Three qubits on a triangle with XX coupling, and one mode with longitudinal coupling

With Pauli matrices X, Y, Z and an untruncated oscillator a, in units of a's quantum,
H = 0.25(Z₁ + Z₂ + Z₃) − 0.25(X₁X₂ + X₁X₃ + X₂X₃) + a†a + 0.5(Z₁ + Z₂ + Z₃)(a + a†).
Bound the ground energy E from below, by sums of squares and by constraints on the ground state's moments.

Bounds are rounded outwards (lower ones down, upper ones up). Gaps and percentages come from the printed numbers, unless stated otherwise.

H is real and commutes with Z₁Z₂Z₃ and permutations of the qubits. A Ritz state with up to 16 quanta gives E ≤ −3.03186170, which is S ≈ 2.03 below the uncoupled level at −1.000. Dropping the square A†A with A = 0.5(Z₁ + Z₂ + Z₃) + a leaves −0.75 + 0.25(Z₁ + Z₂ + Z₃) − 0.25(X₁X₂ + X₁X₃ + X₂X₃) − 0.5(Z₁Z₂ + Z₁Z₃ + Z₂Z₃), so E ≥ −3.0729, a gap of 0.020 S.

Any other squares A†A may be dropped too, if what remains acts on the qubits alone. Letting A combine a, a† and qubit operators of the same symmetry gives −3.0348, closing 93% of that gap. Further terms in A, the best pair first, with the runners-up in brackets:
(Z₁Z₂a + Z₁Z₃a + Z₂Z₃a) and (Z₁Z₂a† + Z₁Z₃a† + Z₂Z₃a†): −3.031904, 99.9% closed (in their place, the pair with (X₁X₂a + X₁X₃a + X₂X₃a) would reach about −3.033721 and that with (Y₁Y₂a + Y₁Y₃a + Y₂Y₃a) −3.034327).

Allowing every A that is linear in the oscillator is the same as minimizing ⟨H⟩ over moments of degree 2 with all ⟨A†A⟩ ≥ 0, and gives −3.0318687. An eigenstate also has ⟨[H, O]⟩ = 0, which that optimum violates. Of the most violated cases, these four gain most, with shares from unrounded bounds:
[H, X₁X₂Z₃a] = −0.5X₁X₂ + 0.5i(X₁Y₂Z₃ + Y₁X₂Z₃) + 0.5i(X₁Y₃a + X₂Y₃a) − X₁X₂Z₃a + 0.5i(X₁Y₂Z₃a + Y₁X₂Z₃a) + i(X₁Y₂Z₃a² + X₁Y₂Z₃a†a + Y₁X₂Z₃a² + Y₁X₂Z₃a†a) has the mean 0.0014. Imposed alone, it closes 11% of what is left.
[H, Y₁Y₂a] = −0.5i(X₁Y₂ + Y₁X₂) − 0.5Y₁Y₂Z₃ − 0.5i(X₁Y₂a + Y₁X₂a) − Y₁Y₂a − 0.5i(Y₁Z₂X₃a + Z₁Y₂X₃a) − i(X₁Y₂a² + X₁Y₂a†a + Y₁X₂a² + Y₁X₂a†a) has the mean 0.0014. Imposed alone, it closes 11% of what is left.
[H, Y₁Y₂Z₃a] = −0.5Y₁Y₂ − 0.5i(X₁Y₂Z₃ + Y₁X₂Z₃) − 0.5i(X₁Y₂Z₃a + Y₁X₂Z₃a) − Y₁Y₂Z₃a − i(X₁Y₂Z₃a² + X₁Y₂Z₃a†a + Y₁X₂Z₃a² + Y₁X₂Z₃a†a) has the mean −0.0014. Imposed alone, it closes 8.9% of what is left.
[H, X₁X₂a] = 0.5i(X₁Y₂ + Y₁X₂) − 0.5X₁X₂Z₃ − X₁X₂a + 0.5i(X₁Y₂a + Y₁X₂a) + i(X₁Y₂a² + X₁Y₂a†a + Y₁X₂a² + Y₁X₂a†a) has the mean −0.0014. Imposed alone, it closes 8.9% of what is left.
A ground state has ⟨O†[H, O]⟩ ≥ 0 as well, since O cannot lower its energy. One case limits the fourth moment:
O = a²: ⟨Z₁a†²a + Z₂a†²a + Z₃a†²a + 2a†²a²⟩ ≤ 0.

In the table O runs over the products whose commutator fits the degree, and ⟨Oᵢ†[H, Oⱼ]⟩ is a positive matrix. A row keeps the bound from a subset of its constraints if that came out higher.
constraints | moments | lower bound | gap/S | time
degree 2: squares | 35 | −3.0318687 | 3.4e-6 | 20 ms
and [H, O] | 35 | −3.0318643 | 1.3e-6 | 10 ms
and O†[H, O] | 35 | −3.0318643* | 1.3e-6 | 80 ms
degree 4: squares alone | 83 | −3.0318686 | 3.4e-6 | 70 ms
and O†[H, O] for O = a² | 83 | −3.0318630 | 6.4e-7 | 80 ms
and [H, O] | 83 | −3.03186230 | 3.0e-7 | 70 ms
and O†[H, O] | 83 | −3.03186230* | 3.0e-7 | 1 s
*Proved, but the solver was too inaccurate to tell whether these constraints give more.
Squares of degree 4 alone gain nothing beyond numerical accuracy, as their quartic terms cannot cancel. The solver's residuals are bounded with the ground state's ‖aᵏψ‖ ≤ 1.5ᵏ, which follows from taking those powers for O. Maximizing ⟨H⟩ under the last row's constraints gives E ≤ −3.031815 with no trial state.

With ⟨H⟩ held below the Ritz bound, the sixth row encloses these moments of the equal mixture of ground states:
moment | first row's optimum (uncertified) | proved
⟨Z₁⟩ | −0.992 | [−0.9920, −0.9919]
⟨X₁X₂⟩ | 0.089 | [0.0887, 0.0888]
⟨Z₁a⟩ | −1.479 | [−1.4787, −1.4786]
⟨a²⟩ | 2.218 | [2.2179, 2.2180]
⟨a†a⟩ | 2.214 | [2.2145, 2.2146]